Envelope bounds from Coulomb and oscillator tangents

(a) A particle in two dimensions has H = −∇² + V with V = 4 ln(r + 1) − 2/(r + 1) (ħ²/2m = 1). E(n, ℓ) is the level with n radial nodes and angular momentum ℓ. Enclose E(1, 0), E(1, 5) and E(2, 1).
(b) As in (a), with V = 4 ln(r + 4) − 2/(r + 4).

Bounds are rounded outwards (lower ones down, upper ones up). Percentage gaps come from the rounded numbers as printed.

(a) Here V′ = 4/(r + 1) + 2/(r + 1)², and
  (r²V′)′ = 4r/(r + 1)³ + 4r(r + 2)/(r + 1)² ≥ 0
  (V′/r)′ = −2(3r + 1)/(r²(r + 1)³) − 4(2r + 1)/(r²(r + 1)²) ≤ 0
So V is convex in −1/r and concave in r². It lies above each tangent A − Z/r, with levels A − Z²/(2n + 2ℓ + 1)², and below each tangent B + ω²r², with levels B + ω(4n + 2ℓ + 2).

E(1, 0). The best Coulomb contact solves r³V′ = 9/2, near r = 1.28. At r = 4/3, Z = r²V′ = 544/147 and A = V + rV′ = 94/49 + 4 ln(7/3), so E ≥ 94/49 + 4 ln(7/3) − (544/441)² > 3.78. For the oscillator r³V′ = 18 near 2.36. At r = 5/2, ω² = V′/(2r) = 64/245 and B = V − rV′/2 = 4 ln(7/2) − 108/49, so E ≤ 4 ln(7/2) − 108/49 + 6√(64/245) < 5.88.

E(1, 5). The best Coulomb contact solves r³V′ = 169/2, near r = 4.85. At r = 5, Z = r²V′ = 325/18 and A = V + rV′ = 59/18 + 4 ln 6, so E ≥ 59/18 + 4 ln 6 − (25/18)² = 437/324 + 4 ln 6 > 8.51. For the oscillator r³V′ = 128 near 5.91. At r = 6, ω² = V′/(2r) = 5/98 and B = V − rV′/2 = 4 ln 7 − 104/49, so E ≤ 4 ln 7 − 104/49 + 16√(5/98) < 9.28.

E(2, 1). The best Coulomb contact solves r³V′ = 49/2, near r = 2.72. At r = 3, Z = r²V′ = 81/8 and A = V + rV′ = 23/8 + 4 ln 4, so E ≥ 23/8 + 4 ln 4 − (81/56)² > 6.32. For the oscillator r³V′ = 72 near 4.49. At r = 5, ω² = V′/(2r) = 13/180 and B = V − rV′/2 = 4 ln 6 − 77/36, so E ≤ 4 ln 6 − 77/36 + 12√(13/180) < 8.26.

The bounds, and their gap as a share of the state's kinetic energy, are
level | lower | upper | numerical (uncertified) | kinetic energy (uncertified) | gap
E(1, 0) | 3.78 | 5.88 | 5.207 | 1.49 | 141%
E(1, 5) | 8.51 | 9.28 | 8.894 | 1.80 | 43%
E(2, 1) | 6.32 | 8.26 | 7.503 | 1.70 | 114%

(b) Here V′ = 4/(r + 4) + 2/(r + 4)², and
  (r²V′)′ = 16r/(r + 4)³ + 4r(r + 8)/(r + 4)² ≥ 0
  (V′/r)′ = −2(3r + 4)/(r²(r + 4)³) − 8(r + 2)/(r²(r + 4)²) ≤ 0
So V is convex in −1/r and concave in r².

E(1, 0). The best Coulomb contact solves r³V′ = 9/2, near r = 1.82. At r = 2, Z = r²V′ = 26/9 and A = V + rV′ = 10/9 + 4 ln 6, so E ≥ 10/9 + 4 ln 6 − (26/27)² = 134/729 + 4 ln 6 > 7.35. For the oscillator r³V′ = 18 near 3.10. At r = 3, ω² = V′/(2r) = 5/49 and B = V − rV′/2 = 4 ln 7 − 59/49, so E ≤ 4 ln 7 − 59/49 + 6√(5/49) < 8.50.

E(1, 5). The best Coulomb contact solves r³V′ = 169/2, near r = 5.82. At r = 6, Z = r²V′ = 378/25 and A = V + rV′ = 58/25 + 4 ln 10, so E ≥ 58/25 + 4 ln 10 − (378/325)² > 10.17. For the oscillator r³V′ = 128 near 6.94. At r = 7, ω² = V′/(2r) = 23/847 and B = V − rV′/2 = 4 ln 11 − 183/121, so E ≤ 4 ln 11 − 183/121 + 16√(23/847) < 10.72.

E(2, 1). The best Coulomb contact solves r³V′ = 49/2, near r = 3.51. At r = 7/2, Z = r²V′ = 1568/225 and A = V + rV′ = 388/225 + 4 ln(15/2), so E ≥ 388/225 + 4 ln(15/2) − (224/225)² > 8.79. For the oscillator r³V′ = 72 near 5.45. At r = 5, ω² = V′/(2r) = 19/405 and B = V − rV′/2 = 4 ln 9 − 113/81, so E ≤ 4 ln 9 − 113/81 + 12√(19/405) < 10.00.

The bounds, and their gap as a share of the state's kinetic energy, are
level | lower | upper | numerical (uncertified) | kinetic energy (uncertified) | gap
E(1, 0) | 7.35 | 8.50 | 8.213 | 0.851 | 135%
E(1, 5) | 10.17 | 10.72 | 10.491 | 1.28 | 43%
E(2, 1) | 8.79 | 10.00 | 9.610 | 1.12 | 108%